A ground-state bootstrap for the ANNNI chain

Each site n ∈ ℤ has a spin ½, with Pauli matrices Xₙ, Yₙ, Zₙ, and

H = Σₙ [−XₙXₙ₊₁ + XₙXₙ₊₂ − 0.75 Zₙ].

Without a trial state, bound ⟨ZₙZₙ₊₂⟩ and the energy per site, e, in every translation-invariant ground state.

Bounds are rounded outwards (lower ones down, upper ones up). Widths and percentages come from the printed bounds.

A ground state is stationary and no local operator A can lower its energy, so ⟨[H, A]⟩ = 0 and ⟨A†[H, A]⟩ ≥ 0. Here

[H, Xₙ] = 2i(−0.75Yₙ),
[H, Yₙ] = 2i(0.75Xₙ − Xₙ₋₁Zₙ − ZₙXₙ₊₁ + Xₙ₋₂Zₙ + ZₙXₙ₊₂),
[H, Zₙ] = 2i(Xₙ₋₁Yₙ + YₙXₙ₊₁ − Xₙ₋₂Yₙ − YₙXₙ₊₂).

A semidefinite program over locally translation-invariant density matrices on four spins gives only ⟨ZₙZₙ₊₂⟩ ≥ −1. Each line adds one equation, or the real part of one inequality, rescaled and with its strings translated to the origin. It was picked for its gain and brevity, from up to 12 violated ones tried at that step. Its value at the previous optimum and the program's new bound follow. Any last steps that gained almost nothing are left out.
- A = 2X₁X₂ + iX₁Y₂ + iY₁X₂: ⟨6Z₁ + 2X₁X₂ − Y₁Y₂ − 3Z₁Z₂ − 2X₁X₃⟩ ≥ 3 (was 0.00), and now ⟨ZₙZₙ₊₂⟩ ≥ −0.647.
- A = 3X₁ + iY₁: ⟨15Z₁ + 4X₁X₂ − 4X₁X₃⟩ ≥ 9 (was 5.77), and now ⟨ZₙZₙ₊₂⟩ ≥ −0.187.

Starting afresh from e ≤ 2.074:
- A = Z₁ − 2iY₁X₂: ⟨3Z₁ + 7X₁X₂ − 7X₁X₃ + 2X₁X₄⟩ ≥ 2 (was −15.97), and now e ≤ 0.068.
- A = 2X₁ + iY₁: ⟨15Z₁ + 8X₁X₂ − 8X₁X₃⟩ ≥ 12 (was −5.46), and now e ≤ −0.475.
- A = Z₁ + 2Z₂ − iY₁X₂: ⟨3Z₁ + 28X₁X₂ − 8Y₁Y₂ − 8Z₁Z₂ − 28X₁X₃ + 4X₁X₄⟩ ≥ 4 (was −9.53), and now e ≤ −0.639.
The short conditions tried left ⟨ZₙZₙ₊₂⟩ ≤ 1 almost or wholly unchanged.

The state may be averaged over complex conjugation and over the Pauli strings that commute with H, which settles many equations. With the remaining ones that fit the window (for single strings A within it), and the inequalities of all A on k adjacent spins, the bounds are as follows. Widths are those of e, relative to the estimate |e| ≈ 1.17474 from the trial state below.

spins | k | equations | ⟨ZₙZₙ₊₂⟩ | e | width / |e| | time
3 | 1 | 0 | −0.155 to 1 | −1.302 to −0.749 | 47% | 0.05 s
4 | 2 | 2 | −0.115 to 1 | −1.265 to −0.871 | 34% | 0.08 s
5 | 3 | 14 | 0.175 to 0.845 | −1.214 to −0.931 | 24% | 0.5 s
6 | 3 | 68 | 0.195 to 0.734 | −1.2005 to −0.938 | 22% | 6 s

A matrix-product state of bond dimension 32 has ⟨ZₙZₙ₊₂⟩ = 0.4473 and proves e ≤ −1.17474. On six spins:

conditions | ⟨ZₙZₙ₊₂⟩
equations only | −0.729 to 0.743
equations, k = 1 | 0.018 to 0.743
equations, k = 2 | 0.050 to 0.741
equations, k = 3 | 0.195 to 0.734
e ≤ −1.17474 only | 0.290 to 0.729
equations, k = 3, e ≤ −1.17474 | 0.317 to 0.616

On six spins positivity alone gives e ≥ −1.2015, and commutators raise that to −1.2005, closing about 4% of its gap to −1.17474. Without a trial state, the best bounds are 0.195 ≤ ⟨ZₙZₙ₊₂⟩ ≤ 0.734 and −1.2005 ≤ e ≤ −0.938. They come from the first table's row for six spins. The programs' certificates are not printed.